Do 5dσ and 6gσ cross in KF²⁷⁺?

An electron in ℝ³ has H = −½Δ − 19/r_A − 9/r_B in atomic units, with A and B fixed R apart. In ξ = (r_A+r_B)/R and η = (r_B−r_A)/R, the level 5dσ has axial angular momentum m = 0, 2 nodes in ξ and 2 nodes in η, and 6gσ has m = 0, one node in ξ and 4 nodes in η (the names are those of the united atom). Are their energies E(R) ever equal?

Bounds are rounded outwards (lower ones down, upper ones up). The column "apart by at least" and the percentage come from the printed bounds.

5dσ starts from charge 28's 5d as −392/25 − 20.43R². 3sσ, 4pσ and 5dσ never cross, so at large R they end at −361/18 (n = 3 on A), −361/32 (n = 4 on A) and −361/50 (n = 5 on A), 5dσ with parabolic numbers n₁ = 2, n₂ = 2. There it is about −361/50 − 9/R.
6gσ starts from charge 28's 6g as −98/9 − 1.791R². 2sσ, 3pσ, 4dσ, 5fσ and 6gσ never cross, so at large R they end at −361/8 (n = 2 on A), −361/18 (n = 3 on A), −361/32 (n = 4 on A), −81/8 (n = 2 on B) and −361/50 (n = 5 on A), 6gσ with parabolic numbers n₁ = 1, n₂ = 3. There it is about −361/50 − 9/R − 135/(19R²).
These series put 5dσ lower at small R and 6gσ lower at large R.

With E = −2p²/R², 2r_Ar_B(H−E) is the sum of X = −∂(ξ²−1)∂ + p²(ξ²−1) − 28Rξ on ξ > 1 and Y = −∂(1−η²)∂ + p²(1−η²) − 10Rη on |η| < 1. 5dσ pairs X's third eigenvalue α with Y's third β, and 6gσ the second with the fifth. As α + β grows with p and vanishes at the level, a level is above a trial energy exactly when its α + β > 0 there. On Laguerre and Legendre series, X and Y are diagonal plus a sum of squares. Dropping the squares beyond a cut gives exact floors under α and β, and zeroing the coefficients beyond it gives ceilings.
At R = 1 and p = 2.7, 5dσ has α ≤ −12.9 and β ≤ 11.8, so α + β ≤ −1.1; 6gσ has α ≥ −23.2 and β ≥ 24.2, so α + β ≥ 1. So 5dσ < −2(2.7/1)² < 6gσ.
At R = 1.5 and p = 3.9, 5dσ has α ≥ −17 and β ≥ 18, so α + β ≥ 1; 6gσ has α ≤ −30.9 and β ≤ 29.1, so α + β ≤ −1.8. So 6gσ < −2(3.9/1.5)² < 5dσ.
Hence they cross between 1 and 1.5. At 1.5, cuts at N Laguerre and L Legendre terms give:
N | L | 6gσ | 5dσ | apart by at least | time
4 | 6 | [−16.2, −13.6] | [−13.3, −12.8] | 0.3 | 10 ms
4 | 8 | [−14.65, −14.33] | [−13.06, −12.93] | 1.27 | 10 ms
5 | 10 | [−14.38, −14.36] | [−12.99, −12.98] | 1.37 | 10 ms

Bisecting [1, 1.5], with cuts that enclose each level to 1/30 of their difference before rounding:
R | 5dσ | 6gσ | lower | N, L (each the larger of the two levels')
1.2 | [−14.216, −14.212] | [−14.310, −14.308] | 6gσ | 5, 10
1.1 | [−14.70, −14.68] | [−14.14, −14.12] | 5dσ | 5, 9
1.15 | [−14.45, −14.44] | [−14.24, −14.23] | 5dσ | 5, 10
1.18 | [−14.305, −14.304] | [−14.282, −14.280] | 5dσ | 5, 10
1.19 | [−14.260, −14.258] | [−14.296, −14.295] | 6gσ | 5, 10
1.185 | [−14.2819, −14.2816] | [−14.2880, −14.2879] | 6gσ | 5, 11
1.182 | [−14.296, −14.295] | [−14.284, −14.283] | 5dσ | 5, 11
A crossing lies in [1.182, 1.185], a range of 0.25%. The product RE falls as R grows, by the virial theorem, so the energy there is between 1.185×(−14.282)/1.182 ≥ −14.319 and 1.182×(−14.295)/1.185 ≤ −14.258, using long cuts for 5dσ's floor at 1.185 and its ceiling at 1.182.

There, uncertified, 5dσ has kinetic energy 8.85, ⟨ξ⟩ = 1.82 and ⟨η⟩ = −0.47 in its eigenfunctions of X and Y, and 6gσ has 16.03, 1.60 and −0.13, so the slopes differ by 7.18/1.18 ≈ 6.1. Both have m = 0, yet the non-crossing rule fails, because α is a further conserved quantity: about −14.0 for 5dσ and −25.9 for 6gσ.

Since RE falls, on a stretch [x, y] the difference 5dσ − 6gσ is at least (y × 5dσ's floor at y − x × 6gσ's ceiling at x)/y:
on [2.44, 3], (2.44×12.6 − 3×10.1)/3 ≥ 0.148;
on [2.12, 2.44], (2.12×13.3 − 2.44×10.8)/2.44 ≥ 0.755;
on [1.71, 2.12], (1.71×14.1 − 2.12×11.3)/2.12 ≥ 0.0731;
on [1.5, 1.71], (1.5×14.3 − 1.71×12.3)/1.71 ≥ 0.243.
That excludes a crossing from 1.5 to 3.